Is Seidl's plan optimal for two electrons with a softened Coulomb repulsion?

On a continuous line, the unit cells from x = 0 to 11 have constant densities ρ = A 0.05, B 0.05, C 0.05, D 0.1, E 0.1, F 0.2, G 0.25, H 0.4, J 0.35, K 0.25, L 0.2. Pairs at distance d repel with w = 1/√(d² + 20.25). V is the least mean repulsion of any plan, a joint distribution of the 2 positions with density ρ.

Bounds on V are rounded outwards (lower ones down, upper ones up), and percentages come from the printed numbers. Numbers after “at least” are rounded down, and those after “within” up, as is the constant κ.

With ∫xρ = 14.2 and ∫x²ρ ≈ 112.87, the mean d² of a pair is at most 2(112.87 − 201.64/2) = 24.1, which would need a fixed centre of mass. As w is falling and convex in d², V ≥ 0.150.

The running totals of ρ are 0.05, 0.1, 0.15, 0.25, 0.35, 0.55, 0.8, 1.2, 1.55, 1.8, 2. Seidl's plan puts particles where they reach t and t + 1, for t uniform in (0, 1), moving linearly through
t | positions | repulsion, at the unrounded positions
0 | 0, 7.5 | 0.114
0.05 | 1, 7.63 | 0.125
0.1 | 2, 7.75 | 0.137
0.15 | 3, 7.88 | 0.151
0.2 | 3.5, 8 | 0.157
0.25 | 4, 8.14 | 0.163
0.35 | 5, 8.43 | 0.177
0.55 | 6, 9 | 0.185
0.8 | 7, 10 | 0.185
1 | 7.5, 11 | 0.175
Integrating over t gives V ≤ 0.17083668. The plan would be optimal if w were convex in d, but w is concave below d ≈ 3.18. The tangent at d = 5.73 stays under w down to 0, and using it on that stretch makes w convex and gives V ≥ 0.16596066. The two differ because neighbours come within 3.00.

A plan on cell centres becomes a continuous one, with the same distances, when all particles slide together across their cells. This one gives V ≤ 0.16973:
probability | cells | d | repulsion, rounded
0.05 | AJ | 8 | 0.10895
0.05 | BJ | 7 | 0.12017
0.05 | CJ | 6 | 0.13333
0.1 | DJ | 5 | 0.14866
0.1 | EJ | 4 | 0.16609
0.2 | FK | 4 | 0.16609
0.05 | GK | 3 | 0.18490
0.2 | GL | 4 | 0.16609
0.2 | HH | 0 | 0.22222

For a lower bound, take any plan and round each coordinate up or down at random, independently and without bias, to a mesh of spacing h. That adds a variance of h²/6 on average, so if w″ ≤ κ the repulsion rises by at most κh²/6 for each pair. Here w″ peaks at d² = 30.375, and κ = 0.00223 suffices. Whatever the plan, each cell's weight goes equally to its ends, giving node occupations m. So for any potential u on the nodes, the rounded plan costs at least the mesh bound, Σmu + min(repulsion − Σu), minimized over all their configurations. For h = 1, with an optimal u rounded:
x = 0, 1, 2, 3, 4, 5, 6, 7, 8, 9, 10, 11: m = 0.025, 0.05, 0.05, 0.075, 0.1, 0.15, 0.225, 0.325, 0.375, 0.3, 0.225, 0.1; u = 0, 0.01122, 0.02439, 0.03971, 0.05504, 0.07247, 0.0899, 0.10798, 0.10269, 0.08737, 0.06993, 0.05185
Rounded down, Σmu is 0.162093 and the minimum is 0.006248, with particles at 4 and 9.

Finer meshes, with upper bounds from sliding plans across cells of side h (the best of which stands for V in gap/V), give
h | nodes | mesh bound | κh²/6, rounded up | V ≥ | V ≤ | gap/V | time
1 | 12 | 0.16834 | 0.00038 | 0.16796 | 0.16973 | 1.0% | 0.01 s
1/2 | 23 | 0.16891 | 0.00010 | 0.16881 | 0.16928 | 0.28% | 0.01 s
1/4 | 45 | 0.169048 | 0.000024 | 0.169024 | 0.169148 | 0.073% | 0.02 s
1/8 | 89 | 0.169086 | 0.000006 | 0.169080 | 0.169112 | 0.019% | 0.04 s
1/16 | 177 | 0.1690959 | 0.0000015 | 0.1690944 | 0.1691025 | 0.0048% | 0.07 s
1/32 | 353 | 0.16909855 | 0.00000037 | 0.16909818 | 0.16909998 | 0.0011% | 0.2 s

In the finest mesh plan, particles come as close as 0.031, and the centre of mass has variance 1.4, against 2.1 in Seidl's. A particle's mean distance to its nearest neighbour, by its cell, is (uncertified)
cell | A | B | C | D | E | F | G | H | J | K | L
Seidl's plan | 7.06 | 6.19 | 5.31 | 4.50 | 3.79 | 3.21 | 3.00 | 4.53 | 3.54 | 3.00 | 3.25
mesh plan | 7.58 | 6.75 | 5.92 | 5.14 | 4.43 | 3.99 | 3.73 | 0.50 | 5.43 | 4.00 | 3.99

The best of these bounds are 0.16909818 ≤ V ≤ 0.16909998, so Seidl's plan is too high by at least 1.0%. Changing the range in w = 1/√(d² + s), and taking the better of the mesh h = 1/16 and the bounds from Seidl's plan:
s | V ≥ | V ≤ | Seidl's plan | which is
2.25 | 0.2564 | 0.2565 | 0.2565 | optimal, as the tangent at d = 1.91 leaves w unchanged at all its distances
6.25 | 0.226157 | 0.226165 | 0.226165 | within 0.0036%, but not proved optimal
49 | 0.1231 | 0.1232 | 0.1254 | too high by at least 1.7%
182.25 | 0.07026 | 0.07027 | 0.07115 | too high by at least 1.2%